Seven quantum particles joined as a network of 13 bonds: bounds from springs

Seven distinguishable particles of mass 1 move in the two-dimensional continuum at zero total momentum. They are bonded along 12, 13, 14, 15, 16, 23, 24, 27, 34, 36, 45, 46, 57, and H = Σpᵢ²/2mᵢ + Σ_bonds v(r), with ħ = 1. Bound the ground-state energy E for v = √r and v = r^(3/2).

Bounds are rounded outwards (lower ones down, upper ones up), and the constants in their formulas in the safe direction. Percentages come from the printed numbers.

If the kinetic energy is at least Σap², with each p conjugate to its bond, then E is at least the sum of the lowest levels e(a) of ap² + v. The naive split divides each particle's 1/2m equally among its bonds. Any springs kr²/2 on the bonds give a split that wastes nothing: if their ground state has ⟨r²⟩ = D on a bond, then a = kD²/2 and p = Σₗ⟨rₗ·r⟩pₗ/⟨r²⟩ (optimized Hall–Post). In the tables D, a and e are rounded down in turn, and sums count each bond of a row. For k = 1 the normal modes' z = ω² solve (z − 6)(z⁵ − 20z⁴ + 153z³ − 556z² + 951z − 602) = 0, and are 1.56, 3.13, 3.68, 5.26, 6, 6.37, so Σω = ΣD ≈ 12.20.
bonds | naive a | D | a
12, 24 | 1/10 + 1/8 = 9/40 | 0.882809 | 0.389675
13, 34 | 1/10 + 1/8 = 9/40 | 0.865221 | 0.374303
14 | 1/10 + 1/10 = 1/5 | 0.816496 | 0.333332
15, 45 | 1/10 + 1/6 = 4/15 | 0.962524 | 0.463226
16, 46 | 1/10 + 1/6 = 4/15 | 0.931429 | 0.433779
23 | 1/8 + 1/8 = 1/4 | 0.922747 | 0.425731
27 | 1/8 + 1/4 = 3/8 | 1.099367 | 0.604303
36 | 1/8 + 1/6 = 7/24 | 0.958260 | 0.459131
57 | 1/6 + 1/4 = 5/12 | 1.122568 | 0.630079

For v = √r, scaling gives e(a) ≥ 1.51575 a^(1/5). The best springs obey k ∝ 1/D^(3/4), solved by iteration (0.07 s) and rounded.
bond | naive e | e at k = 1 | tuned k | D | a | e
12 (×2) | 1.124 | 1.25535 | 0.93 | 0.92571 | 0.39847 | 1.26097
13 (×2) | 1.124 | 1.24529 | 0.95 | 0.89837 | 0.38335 | 1.25125
14 | 1.098 | 1.21675 | 1 | 0.84364 | 0.35586 | 1.23277
15 (×2) | 1.163 | 1.29952 | 0.85 | 1.04043 | 0.46006 | 1.29774
16 (×2) | 1.163 | 1.28257 | 0.89 | 0.98207 | 0.42918 | 1.27983
23 | 1.148 | 1.27777 | 0.9 | 0.96985 | 0.42327 | 1.27629
27 | 1.245 | 1.37049 | 0.74 | 1.25457 | 0.58235 | 1.36039
36 | 1.184 | 1.29722 | 0.87 | 1.01446 | 0.44767 | 1.29068
57 | 1.272 | 1.38199 | 0.73 | 1.29063 | 0.60798 | 1.37216
Summing over bonds gives E ≥ 15.095 (naive), 16.70968 (k = 1) and 16.71187 (tuned k). Parabolas α + 0.406 kr²/2 that touch v lie above it, so envelope theory gives Σα + Σω ≤ 10.912 + 11.416 × √0.406, and E ≤ 18.187. A Gaussian with variances sD has ⟨H⟩ ≤ 2.8539/s + 14.011 s^(1/4), so E ≤ 16.811 at s = 0.849. Write it as exp(−ρ²/4s). Any function of this hyperradius ρ sees at most −0.95130∇² + 7.6480 √ρ in 12 dimensions, the operator that reproduces those terms, so E ≤ 16.788.
Thus 16.71187 ≤ E ≤ 16.788. Relative to the best upper bound, the three splits fall short by 10%, 0.47% and 0.45%, and the envelope misses by 8.3%. Tuning the springs closes 3% of the gap left at k = 1.

For v = r^(3/2), scaling gives e(a) ≥ 1.88446 a^(3/7). The best springs obey k ∝ 1/D^(1/4), solved by iteration (0.06 s) and rounded.
bond | naive e | e at k = 1 | tuned k | D | a | e
12 (×2) | 0.994 | 1.258269 | 0.98 | 0.894422 | 0.391995 | 1.261474
13 (×2) | 0.994 | 1.236752 | 0.99 | 0.873465 | 0.377655 | 1.241486
14 | 0.945 | 1.176808 | 1 | 0.823386 | 0.338982 | 1.185315
15 (×2) | 1.069 | 1.355050 | 0.96 | 0.981872 | 0.462754 | 1.354458
16 (×2) | 1.069 | 1.317439 | 0.97 | 0.944611 | 0.432760 | 1.316111
23 | 1.040 | 1.306907 | 0.97 | 0.935568 | 0.424514 | 1.305305
27 | 1.237 | 1.518584 | 0.92 | 1.139822 | 0.597629 | 1.511373
36 | 1.111 | 1.349903 | 0.96 | 0.973442 | 0.454842 | 1.344484
57 | 1.294 | 1.546013 | 0.92 | 1.165072 | 0.624400 | 1.540026
Summing over bonds gives E ≥ 13.879 (naive), 17.233235 (k = 1) and 17.233561 (tuned k). Parabolas α + 1.68 kr²/2 that touch v lie above it, so envelope theory gives Σα + Σω ≤ 2.569 + 11.987 × √1.68, and E ≤ 18.106. A Gaussian with variances sD has ⟨H⟩ ≤ 2.99655/s + 19.4071 s^(3/4), so E ≤ 17.252 at s = 0.405. Functions of its hyperradius see at most −0.998850∇² + 3.05676 ρ^(3/2) in 12 dimensions, so E ≤ 17.247.
Thus 17.233561 ≤ E ≤ 17.247. Relative to the best upper bound, the three splits fall short by 20%, 0.080% and 0.078%, and the envelope misses by 5.0%. Tuning the springs closes 2% of the gap left at k = 1.